The best order of 8 unequal ions on a ring

8 classical particles move on a circle of radius 1: 1 of kind A (charge q = 1), 2 of kind B (charge q = 2), 2 of kind C (charge q = 3), 2 of kind D (charge q = 6) and 1 of kind E (charge q = 9). A pair at chord distance r adds qq′/r. Find the order in the ground state, and enclose its energy E₀.

Bounds, including the cost of other orders, are rounded outwards (lower ones down, upper ones up), and the closest rival's energy down and its slack up. Percentages come from the printed bounds.

Clusters first. Each pair is best off diametrically opposite, which gives AB 2 × 1, AC 2 × 1.5, AD 2 × 3, AE 1 × 4.5, BB 1 × 2, BC 4 × 3, BD 4 × 6, BE 2 × 9, CC 1 × 4.5, CD 4 × 9, CE 2 × 13.5, DD 1 × 18, DE 2 × 27. So E₀ ≥ 211. The sum of a triple's three such pair energies has the minimum (certified as below) ABB 4.569 (×1), ABC 6.228 (×4), ABD 11.073 (×4), ABE 15.824 (×2), ACC 8.437 (×1), ACD 14.895 (×4), ACE 21.231 (×2), ADD 26.110 (×1), ADE 37.140 (×2), BBC 9.206 (×2), BBD 15.816 (×2), BBE 22.265 (×1), BCC 12.079 (×2), BCD 20.409 (×8), BCE 28.524 (×4), BDD 33.750 (×2), BDE 46.755 (×4), CCD 25.733 (×2), CCE 35.587 (×1), CDD 41.122 (×2), CDE 56.052 (×4), DDE 82.851 (×1). Each pair lies in 6 triples, and dividing the total by 6 gives E₀ ≥ 236.83. The 70 clusters of 4, divided by 15, give 257.50. The 56 clusters of 5, divided by 20, give 275.23.

In a fixed cyclic order a pair's angle θ stays between 0 and 2π, and with r = 2 sin(θ/2) its energy has a second derivative of at least (1/8)qq′. Under shifts δ with Σqδ = 0, the pairs' Taylor terms ½ × (1/8)qq′(δ − δ′)² add up to 2Σqδ², as Σq = 32. So trial angles with net torques G (per radian) bound their whole order by E ≥ E_trial − Σ (1/8)G²/q. Take ACDBDCBE at 0, 30.1, 81, 126.9, 172.7, 223.4, 258.9, 313 degrees. For each later particle, a row gives the distance, the pair energy and the torque on that particle, each calculated from the angles.
A₁ | 0.519, 5.776743, 10.742 | 1.299, 4.619307, 2.7043 | 1.789, 1.117887, 0.2793 | 1.996, 3.006098, 0.0959 | 1.858, 1.614409, −0.3212 | 1.544, 1.295036, −0.5328 | 0.797, 11.285293, −12.9772
C₂ | 0.859, 20.943711, 22.0041 | 1.496, 4.011778, 1.7809 | 1.894, 9.501586, 1.6081 | 1.987, 4.530481, −0.2641 | 1.821, 3.294228, −0.7472 | 1.246, 21.66248, −13.5924
D₃ | 0.78, 15.387468, 18.1694 | 1.435, 25.086453, 12.1765 | 1.893, 9.507217, 1.6183 | 2, 6.001008, 0.055 | 1.798, 30.040252, −7.3258
B₄ | 0.778, 15.419251, 18.2512 | 1.492, 4.021138, 1.7945 | 1.827, 2.189273, 0.4874 | 1.997, 9.012767, −0.2401
D₅ | 0.856, 21.020834, 22.1848 | 1.367, 8.781253, 4.6919 | 1.881, 28.705546, 5.1815
C₆ | 0.61, 9.840444, 15.3708 | 1.409, 19.158877, 9.6466
B₇ | 0.91, 19.790316, 19.3785
particle | G | slack
A₁ | 0.0097 | 1.2×10⁻⁵
C₂ | −0.0474 | 9.4×10⁻⁵
D₃ | 0.015 | 4.7×10⁻⁶
B₄ | −0.0634 | 0.00025
D₅ | 0.0735 | 0.00011
C₆ | −0.0051 | 1.1×10⁻⁶
B₇ | −0.0534 | 0.00018
E₈ | 0.0711 | 7.0×10⁻⁵
The rows' pair energies sum to 28.714773 + 63.944264 + 86.022398 + 30.642429 + 58.507633 + 28.999321 + 19.790316. The minimum for ACDBDCBE is therefore in [316.62041, 316.62114].

trial for ACDBDCBE | lower | upper | gap/E₀
equal spacing | 273 | 321 | 15%
equilibrium rounded to 5° | 314.7 | 316.9 | 0.69%
equilibrium rounded to 1° | 316.52 | 316.63 | 0.035%
equilibrium rounded to 0.1° | 316.62041 | 316.62114 | 0.00023%
Measured from the final upper bound, the cluster bounds leave 33%, 25%, 19% and 13%.

The closest rival, ADCBEBCD, taken at 0, 39.6, 90.3, 125.8, 180, 234.2, 269.7, 320.4, has the torques 0, 0.034, 0.041, 0.03, 0, −0.03, −0.041, −0.034, so it can't go below its energy less its slack, 316.6485 − 0.0004 = 316.6481. Certifying all 318 orders (up to rotation and reflection) at their equilibria, in interval arithmetic, took 0.6 s. The table has the lowest 14 and the highest two.
rank | order | spacings, each to the nearest degree | E, at least
1 | ACDBDCBE | 30, 51, 46, 46, 51, 35, 54, 47 | 316.62107
2 | ADCBEBCD | 40, 51, 35, 54, 54, 35, 51, 40 | 316.6484
3 | ACCDBDBE | 30, 39, 50, 46, 46, 47, 55, 47 | 316.6734
4 | ACDBDBCE | 30, 51, 46, 46, 45, 35, 60, 47 | 316.7012
5 | ACDCDBBE | 30, 51, 51, 51, 45, 31, 54, 47 | 316.7095
6 | ABDCDCBE | 26, 45, 51, 51, 51, 35, 54, 46 | 316.7107
7 | ABDBDCCE | 26, 45, 46, 46, 51, 40, 60, 46 | 316.726
8 | ADBCEBCD | 40, 45, 35, 60, 54, 36, 51, 40 | 316.727
9 | ADBEBCCD | 40, 47, 55, 54, 35, 39, 50, 40 | 316.731
10 | ACDCBDBE | 30, 51, 50, 35, 45, 47, 55, 47 | 316.734
11 | ACDBCDBE | 30, 51, 45, 35, 50, 47, 55, 47 | 316.738
12 | ACEBCDBD | 29, 60, 54, 35, 51, 46, 46, 39 | 316.748
13 | ABDCCDBE | 26, 45, 50, 40, 51, 47, 55, 46 | 316.749
14 | ADBBECCD | 40, 45, 31, 54, 60, 40, 51, 40 | 316.751
317 | ABBCDEDC | 23, 28, 33, 50, 75, 75, 50, 27 | 319.06
318 | ABCDEDCB | 22, 33, 50, 75, 75, 50, 33, 22 | 319.13
The first equilibrium's energy is at most 316.62108. So 316.62107 ≤ E₀ ≤ 316.62108, and the ground state is ACDBDCBE. Any inequivalent order costs at least 0.027 more, about 0.0085% of E₀.